Exactly solvable pieces for the spin-5/2 Heisenberg model on the J₁–J₂ honeycomb lattice, J = (1, 2/3)

Spins 5/2 sit on the infinite J₁–J₂ honeycomb lattice. Its 2D cell has two sites (A1, A2), and A2(−1,0) is A2 shifted by (−1,0) cells. Each cell's nine bonds form two symmetry classes:
class 1, J₁ = 1: A1–A2, A1–A2(−1,0), A1–A2(0,−1) (first neighbours, making a connected net)
class 2, J₂ = 2/3: A1–A1(1,0), A1–A1(0,1), A1–A1(1,−1), A2–A2(1,0), A2–A2(0,1), A2–A2(1,−1) (second neighbours, making separate nets)
H = Σ J Sᵢ·Sⱼ counts each bond once, with ħ = 1. Bound the ground-state energy per site, e.

Decimal bounds are rounded outwards (lower ones down, upper ones up). Gaps and percentages come from the printed numbers.

Let cₖ be the mean of ⟨S·S⟩ over class k. The classes have 3/2 and 3 bonds per site, so e = (3/2)c₁ + 2c₂. An operator inequality on a small piece, averaged over its symmetry copies, constrains c₁ and c₂ in any state. Minimizing e under such constraints gives a lower bound. A piece's sites are numbered as listed, and a sum of spins shares its letter with its quantum number.

Single bonds allow −35/4 ≤ c₁, c₂ ≤ 25/4, so e ≥ −245/8, with the optimum c = (−35/4, −35/4).

Stars.
(a) On the four-arm star {A1, A2, A1(1,0), A2(−1,0), A2(0,−1)}, K = S₂+S₃+S₄+S₅ and T = S₁+K give S₁·K = (1/2)T(T+1) − (1/2)K(K+1) − 35/8, with minimum −55/2 at (K, T) = (10, 15/2) (next −25 at (9, 13/2), then −45/2 at (8, 11/2)). Its bonds 1–2, 1–4, 1–5 (class 1) and 1–3 (class 2) give 3c₁ + c₂ ≥ −55/2, which the last optimum's −35 violates.
(b) On the nine-arm star {A1, A2, A1(1,0), A1(−1,0), A1(0,1), A1(0,−1), A2(−1,0), A2(0,−1), A1(1,−1), A1(−1,1)}, K = S₂+…+S₁₀ and T = S₁+K give S₁·K = (1/2)T(T+1) − (1/2)K(K+1) − 35/8, with minimum −235/4 at (K, T) = (45/2, 20) (next −225/4 at (43/2, 19), then −215/4 at (41/2, 18)). Its bonds 1–2, 1–7, 1–8 (class 1) and 1–3, 1–4, 1–5, 1–6, 1–9, 1–10 (class 2) give 3c₁ + 6c₂ ≥ −235/4, which the last optimum's −315/4 violates.
By (a) and (b), e = (1/5)(3c₁ + c₂) + (3/10)(3c₁ + 6c₂) ≥ −11/2 − 141/8 = −185/8, now at c = (−85/12, −25/4).

Simplices.
(c) On the triangle {A1, A1(1,0), A1(1,−1)}, T = S₁+S₂+S₃ gives S₁·S₂ + S₁·S₃ + S₂·S₃ = (1/2)T(T+1) − 105/8, with minimum −51/4 at T = 1/2 (next −45/4 at 3/2, then −35/4 at 5/2). Its three bonds of class 2 give 3c₂ ≥ −51/4, which the last optimum's −75/4 violates.
(d) On the tetrahedron {A1, A2, A1(1,0), A1(0,1)}, T = S₁+S₂+S₃+S₄ gives S₁·S₂ + S₁·S₃ + S₁·S₄ + S₂·S₃ + S₂·S₄ + S₃·S₄ = (1/2)T(T+1) − 35/2, with minimum −35/2 at T = 0 (next −33/2 at 1, then −29/2 at 2). Its bonds 1–2, 2–3, 2–4 (class 1) and 1–3, 1–4, 3–4 (class 2) give 3c₁ + 3c₂ ≥ −35/2, which the last optimum's −40 violates.
By (c) and (d), e = (1/6)(3c₂) + (1/2)(3c₁ + 3c₂) ≥ −17/8 − 35/4 = −87/8, now at c = (−19/12, −17/4).

Complete multipartite pieces gain nothing, as c = (−19/12, −17/4) still satisfies all 3 inequalities kept for these pieces, which aren't listed here.

Pieces with weighted inner bonds.
(e) On the 6-site piece {A1, A2, A1(1,0), A1(0,1), A2(−1,0), A2(0,−1)}, K = S₁+S₂, L = S₃+S₄, M = S₅+S₆, N = L+M and T = K+N give 3K·N + 3S₅·S₆ + 3S₃·S₄ + 5S₁·S₂ = (3/2)T(T+1) − (3/2)N(N+1) + (3/2)M(M+1) + (3/2)L(L+1) + K(K+1) − 385/4, with minimum −385/4 at (K, L, M, N, T) = (0, 0, 0, 0, 0), (5, 4, 4, 8, 3), (5, 4, 5, 9, 4) and (5, 5, 5, 10, 5) (next −377/4), up to swapping like groups of sites. Its five class-1 and six class-2 bonds, counted with their weights, give 17c₁ + 18c₂ ≥ −385/4, which the last optimum's −1241/12 violates.
(f) On the three-triangle windmill {A1, A1(1,0), A1(0,1), A1(−1,0), A1(−1,1), A1(0,−1), A1(1,−1)}, K = S₂+S₃, L = S₄+S₅, M = S₆+S₇, N = K+L+M and T = S₁+N give 6S₁·N + 5S₆·S₇ + 5S₄·S₅ + 5S₂·S₃ = 3T(T+1) − 3N(N+1) + (5/2)M(M+1) + (5/2)L(L+1) + (5/2)K(K+1) − 315/2, with minimum −765/4 at (K, L, M, N, T) = (2, 2, 2, 6, 7/2), (2, 2, 3, 7, 9/2), (2, 3, 3, 8, 11/2) and (3, 3, 3, 9, 13/2) (next −745/4), up to swapping like groups of sites. Its nine bonds of class 2, counted with their weights, give 51c₂ ≥ −765/4, which the last optimum's −867/4 violates.
By (e) and (f), e = (3/34)(17c₁ + 18c₂) + (7/867)(51c₂) ≥ −1155/136 − 105/68 = −1365/136, now at c = (−115/68, −15/4).

Trial states give upper bounds.
Point the spins in a plane, with A1 at 0°, A2 at 0°, and turn them by 150° and 210° per cell along the two axes. Then c₁ = (25/12)cos 0° + (25/6)cos 150° and c₂ = (25/12)cos 60° + (25/6)cos 150°, so e ≤ −7.4212.
Put A2 down and A1 up, reversing with each step along the second axis. Then 2 of 3 and 4 of 6 bonds are antiparallel, so c = (−25/12, −25/12) and e ≤ −175/24 < −7.2916.
On each antiparallel bond, with i up and j down, now apply exp(−2iθ SˣᵢSʸⱼ), and write s = sin θ, u = cos θ. These gates commute, and a partner of spin S shortens a site's mean spin by u^(2S). Summing 2S over a site's partners gives m = 30. With g = uᵐ⁻¹, a gated bond's ⟨S·S⟩ is multiplied by gᵢgⱼ + s(gᵢ + gⱼ), and any other's by u^(2S) for each partner that its ends don't share:
  c₁ = (25/12)u²⁰ − (25/6)u⁵⁸ − (25/3)su²⁹
  c₂ = (25/12)u³⁰ − (25/6)u⁵⁸ − (25/3)su²⁹
At s = 0.04, c ≈ (−2.2530, −2.2694) and e ≤ −7.9183.

Each row keeps the pieces above it, except in the last column. Gaps run from the exact fractions above to the −7.9183 of the gated state, relative to its magnitude.
pieces added | inequalities kept for these pieces (the strongest for each left side) | e ≥ | gap | e ≥ from these and single bonds
single bonds | 4 | −30.6250 | 287% | −30.6250
stars | 7 | −23.1250 | 192% | −23.1250
simplices | 3 | −10.8750 | 37% | −10.8750
complete multipartite pieces | 3 | −10.8750 | 37% | −16.5000
pieces with weighted inner bonds | 365 | −10.0368 | 27% | −10.0368
The last column also rests on:
  4c₂ ≥ −30, from equal weights on the square {A1, A1(1,0), A1(0,1), A1(1,−1)} (opposite corners first)
  4c₁ + 4c₂ ≥ −34, from equal weights on the square pyramid {A2, A1, A2(1,−1), A1(1,0), A2(0,−1)}
  for complete multipartite pieces, e = (1/8)(4c₂) + (3/8)(4c₁ + 4c₂) ≥ −15/4 − 51/4 = −33/2
Of the inequalities kept in all rows together, 370 aren't printed above, as no bound in the table needs them.

So −10.0368 ≤ e ≤ −7.9183. The gated state leaves slack 17.0998 in (e) and 75.5106 in (f). Multiplied by 3/34 and 7/867, that is 71% and 29% of the gap of 2.1185. With e ≤ −7.9183, single bonds and the lettered inequalities force −7.139 ≤ c₁ ≤ −0.278; −3.750 ≤ c₂ ≤ 1.395.

Varying J₂ alone also uses:
  9c₁ + 3c₂ ≥ −45, from weights 3 (1–2, 1–3, 1–4) and 1 (2–3, 2–4, 3–4) on the tetrahedron {A1, A2, A2(−1,0), A2(0,−1)}
  21c₁ + 15c₂ ≥ −105, from weights 7 (1–2, 1–3, 1–4) and 5 (2–3, 2–4, 3–4) on the tetrahedron {A1, A2, A2(−1,0), A2(0,−1)}
  27c₁ + 15c₂ ≥ −255/2, from weights 9 (1–2, 1–3, 1–4) and 5 (2–3, 2–4, 3–4) on the tetrahedron {A1, A2, A2(−1,0), A2(0,−1)}
  33c₁ + 15c₂ ≥ −155, from weights 11 (1–2, 1–3, 1–4) and 5 (2–3, 2–4, 3–4) on the tetrahedron {A1, A2, A2(−1,0), A2(0,−1)}
  39c₁ + 15c₂ ≥ −375/2, from weights 13 (1–2, 1–3, 1–4) and 5 (2–3, 2–4, 3–4) on the tetrahedron {A1, A2, A2(−1,0), A2(0,−1)}
The bound is then a broken line:
J₂ | optimal c | e ≥
0 to 1/6 | (−85/12, 25/4) | −85/8 + (75/4)J₂
1/6 to 5/26 | (−25/4, 15/4) | −75/8 + (45/4)J₂
5/26 to 5/22 | (−65/12, 19/12) | −65/8 + (19/4)J₂
5/22 to 5/18 | (−55/12, −1/4) | −55/8 − (3/4)J₂
5/18 to 5/14 | (−15/4, −7/4) | −45/8 − (21/4)J₂
5/14 to 9/17 | (−595/164, −315/164) | −1785/328 − (945/164)J₂
9/17 to 2 | (−115/68, −15/4) | −345/136 − (45/4)J₂